Relaxation rate of a birth–death process with pairwise autocatalysis

A count n = 0, 1, 2, … rises by one at rate b(n) = 3 + 0.1n(n − 1) (inflow + pairwise autocatalysis) and falls by one at rate d(n) = 0.2n(n + 5) + 0.5n²/(n² + 25) (recombination with an excess partner + sigmoidal predation). Bound the generator's gap Δ, with no cut-off on n.

Bounds are rounded outwards (lower ones down, upper ones up), and the constant B in Hardy's inequality is rounded up. Percentages come from the printed bounds.

For any observable f, the differences f(n+1) − f(n) decay under a tridiagonal matrix whose row n is −d(n), a(n) = b(n) + d(n+1), −b(n+1). Constants drop out, so its lowest level is Δ. A positive trial vector with successive ratios v(n) gives Chen's Barta-type bound Δ ≥ inf κ(n), κ = a(n) − d(n)/v(n−1) − b(n+1)v(n).
With v = 1, κ = (2n⁵ + 16n⁴ + 126n³ + 712n² + 2150n + 7925)/[10(n² + 25)(n² + 2n + 26)], and runs 317/260, 1.45, 1.66, 1.86, 337/164, 2.25, …. Its least value is at n = 0, so Δ ≥ 317/260.

From π(n+1)/π(n) = b(n)/d(n+1), the equilibrium π runs 0.1107, 0.2723, 0.2847, 0.1847, 0.0899, 0.0368, 0.0137, 0.0048, …, with median 2. Hardy's inequality gives Δ ≥ 1/(4B), where B is the largest product of a tail's probability and the resistance Σ1/(πb) between it and the median. From the unrounded π, the largest on each side are 0.3829 × 1.224 for n ≤ 1 and 0.1476 × 2.601 for n ≥ 4. So Δ ≥ 1/(4 × 0.469) ≥ 0.533.

To force κ ≥ x, take p(n) = b(n+1)v(n) from the pivots p(n) = a(n) − x − b(n)d(n)/p(n−1). Long values of b, d and a are shown to five digits, but used unrounded:
n | b | d | a | p at x = 1.65, rounded down | at 1.67, up
0 | 3 | 0 | 1097/260 | 2.56 | 2.55
1 | 3 | 317/260 | 851/145 | 2.79 | 2.77
2 | 3.2 | 416/145 | 553/68 | 3.19 | 3.15
3 | 3.6 | 1677/340 | 2254/205 | 3.77 | 3.69
4 | 4.2 | 1516/205 | 14.45 | 4.56 | 4.37
5 | 5 | 10.25 | 5641/305 | 5.6 | 5.1
6 | 6 | 4116/305 | 23.131 | 7.02 | 5.59
7 | 7.2 | 17.131 | 2524/89 | 9.13 | 4.63
8 | 8.6 | 9416/445 | 34.182 | – | −6.79
As p(7) ≥ b(8), continue with v = 1. Then κ(8 + j) − 1.65 ≥ (4j⁵ + 159j⁴ + 2714j³ + 24301j² + 114090j + 221232)/[20(j² + 16j + 89)(j² + 18j + 106)] ≥ 0, so Δ ≥ 1.65. The pivot −6.79 shows that a finite block has a level at or below 1.67, so Δ ≤ 1.67.

The same two tests, with x optimized:
pivots kept | tail v | Δ ≥ | Δ ≤ | width over the best upper bound | seconds
2 | 1 | 1.38 | 2.97 | 96% | 0.1
5 | 1 | 1.619 | 1.83 | 13% | 0.1
7 | 1 | 1.6517 | 1.694 | 2.6% | 0.1
9 | 1 | 1.6575 | 1.6648 | 0.44% | 0.1
11 | 1 | 1.65841 | 1.65955 | 0.069% | 0.1
14 | 1 | 1.65855 | 1.65862 | 0.0042% | 0.2
16 | 1 | 1.65855 | 1.65857 | 0.0012% | 0.1

So 1.65855 ≤ Δ ≤ 1.65857, a width of 0.0012% of the upper bound. Hardy reaches 32% of that bound, and v = 1 reaches 74%. The test function n has ⟨b⟩/Var n ≈ 3.43/2.03, about 1.02 times that bound (uncertified).